Bose–Hubbard model on the nbo net at fixed chemical potential: moment bootstrap

Each site of the infinite nbo net (the face and edge centres of a cubic lattice, with square-planar bonds) holds any number of bosons, n = b†b. A site has 4 neighbours.
H = −Σ_⟨ij⟩ (b_i†b_j + h.c.) + (3/2) Σ n_i(n_i − 1) − ½ Σ n_i.
Bound e, the lowest energy per site over all particle numbers.

Bounds and proved ranges are rounded outwards (lower ends down, upper ends up). Gaps come from the rounded bounds.

For a first lower bound, dropping (b_i − b_j)†(b_i − b_j) ≥ 0 from every bond leaves (3/2)n(n − 1) − (9/2)n on each site. For n = 0, 1, 2, … this convex function starts 0, −9/2, −6, −9/2, 0, so e ≥ −6.

Trial states give the upper bounds −4.072 from a mean-field product with ⟨n⟩ = 1.73 and |⟨b⟩| = 1.27; −4.098 from a product of clusters of 4 sites.

The bootstrap works with the moments of a large periodic lattice's ground state, which stays a ground state when averaged over the space group, complex conjugation and the global phase. Let 1 be a neighbour of site 0, and average over the choices. Then
e = −½⟨n⟩ + (3/2)⟨b†²b²⟩ − 4⟨b₀†b₁⟩.
Minimizing this under constraints that the ground state obeys gives a lower bound. For any operators O, the matrix ⟨O†O′⟩ is positive (positivity), and ⟨[H, O]⟩ = 0 (stationarity). As no O can lower the energy, the matrix G(O, O′) = ½⟨O†[H, O′] + O′†[H, O]⟩ is positive too (stability). For example,
G(b, b) = ½⟨n⟩ − 3⟨b†²b²⟩ + 4⟨b₀†b₁⟩
G(b†, b†) = −1/2 + (11/2)⟨n⟩ + 3⟨b†²b²⟩ − 4⟨b₀†b₁⟩
G(n, n) = 4⟨b₀†b₁⟩
G(b², b²) = −2⟨b†²b²⟩ − 6⟨b†³b³⟩ + 8⟨b₀†²b₀b₁⟩
G(b†b², b†b²) = −(5/2)⟨b†²b²⟩ − (17/2)⟨b†³b³⟩ − 3⟨b†⁴b⁴⟩ + 8⟨b₀†²b₀b₁⟩ + 4⟨b₀†³b₀²b₁⟩
G(b†², b†²) = 4 + 44⟨n⟩ + 38⟨b†²b²⟩ + 6⟨b†³b³⟩ − 16⟨b₀†b₁⟩ − 8⟨b₀†²b₀b₁⟩
G(b, b†b²) = −(5/2)⟨b†²b²⟩ − 3⟨b†³b³⟩ + 4⟨b₀†²b₀b₁⟩

The first rung is positivity for the operators 1, b₀², b₀³, and b, b† and n on site 0 and its 4 neighbours. Later rungs add stationarity and stability, which grow with the moments in use, and these groups of operators with their adjoints (not counting any that the first rung has):
hops (8 operators): b_i†b_j, n_j on bonds at site 0
far (24 operators): b within two steps
two-step (36 operators): b_i†b_k for two-step paths that contain site 0
cubics (42 operators): b_i, n_i b_i, n_i b_j, b_i†b_j² on the hops' bonds
pairs (17 operators): b_i², b_i b_j there
quartics (25 operators): b_i†²b_i², b_i†²b_i b_j, n_i n_j there
integers: ⟨O†(n₀ − m)(n₀ − m − 1)O′⟩ is positive, for m = 0…3 and O of degree 2 or less
Each dual certificate is checked in interval arithmetic. Its residual is controlled by a priori bounds ⟨b†ᵏbᵏ⟩ ≤ 2.5, 3.8, 6.5, 13, … for k = 1, 2, …, which follow from G(bᵏ, bᵏ) ≥ 0.

Each row keeps the earlier constraints. Where there was a choice, the first column shows the gap that each candidate would leave, and the best was taken. Gaps to −4.098 are relative to the size of the best trial state's hopping energy, which is 6.47.
gap if added | added | moments | largest matrix | e ≥ | gap | seconds (other candidates excluded)
– | first rung | 9 | 6 | −6.001 | 29% | 0.02
– | stationarity and stability | 15 | 6 | −6.001 | 29% | 0.02
hops 6.4%, far 29%, two-step 13%, cubics 11%, pairs 29%, quartics 24%, integers 29% | hops | 52 | 14 | −4.511 | 6.4% | 0.04
far 6.4%, two-step 4.5%, cubics 4.6%, pairs 5.6%, quartics 4.5%, integers 6.4% | two-step | 144 | 50 | −4.387 | 4.5% | 0.2
far 4.1%, cubics 3.5%, pairs 3.8%, quartics 2.9%, integers 4.5% | quartics | 268 | 75 | −4.287 | 2.9% | 0.4
far 2.5%, cubics 2.7%, pairs 2.9%, integers 2.9% | far | 281 | 75 | −4.259 | 2.5% | 0.4
cubics 2.1%, pairs 2.5%, integers 2.5% | cubics | 487 | 75 | −4.232 | 2.1% | 2
pairs 2.1%, integers 2.1% | integers | 499 | 75 | −4.232 | 2.1% | 2
– | pairs | 499 | 75 | −4.231 | 2.1% | 1
The last rung has 55 stationarity equations. Its gap is 3.6% without stability, 3.5%* without quartics, 2.7% without far, 2.7% without two-step, 2.5% without cubics, 2.3% without hops and still 2.1% without any one of stationarity, integers or pairs. An asterisk means that the solver stalled short of the optimum, and the entry is the best that was certified with those constraints or some of them.

Some optimal moments of the first and last rungs follow. They are uncertified, and quantities at an optimum use their unrounded values. Extremizing a moment on the last rung, with the energy held below the best trial state's, proves a range for it. A dash marks a first-rung moment that isn't in e.
moment | first rung | last rung | proved range
⟨n⟩ | 2.00 | 1.76 | 1.65 to 1.83
⟨b†²b²⟩ | 2.00 | 2.20 | 1.92 to 2.37
⟨b₀†b₁⟩ | 2.00 | 1.66 | 1.53 to 1.72
⟨n₀n₁⟩ | – | 2.99 | 2.64 to 3.19
⟨b†³b³⟩ | – | 1.87 | 1.48 to 2.08
At the last optimum, G(b, b†b²)² ≤ G(b, b) G(b†b², b†b²) reads 1.35² ≤ 0.924 × 4.91. The density is strictly between 1 and 2, which excludes a Mott insulator of integer filling. In all, −4.231 ≤ e ≤ −4.098. Fitted to the last rung's moments, the operator A ≈ b₀ + 0.29n₀b₀ − 0.37 Σ_j b_j + 0.024n₀ Σ_j b_j − 0.02 Σ_j n_j b_j has ⟨A†A⟩ = 0.00085 before rounding, against 1.8 for its first term alone, so its square is a nearly tight constraint.

With stationarity, stability, hops, two-step and quartics added, at other chemical potentials:
coefficient of Σ n | e ≥ | trial state's e | ⟨n⟩
1 | −2.03 | −1.88 | 0.91 to 1.36
1/4 | −3.06 | −2.89 | 1.18 to 1.63
−5/4 | −5.72 | −5.51 | 1.72 to 2.16
−2 | −7.34 | −7.11 | 1.99 to 2.43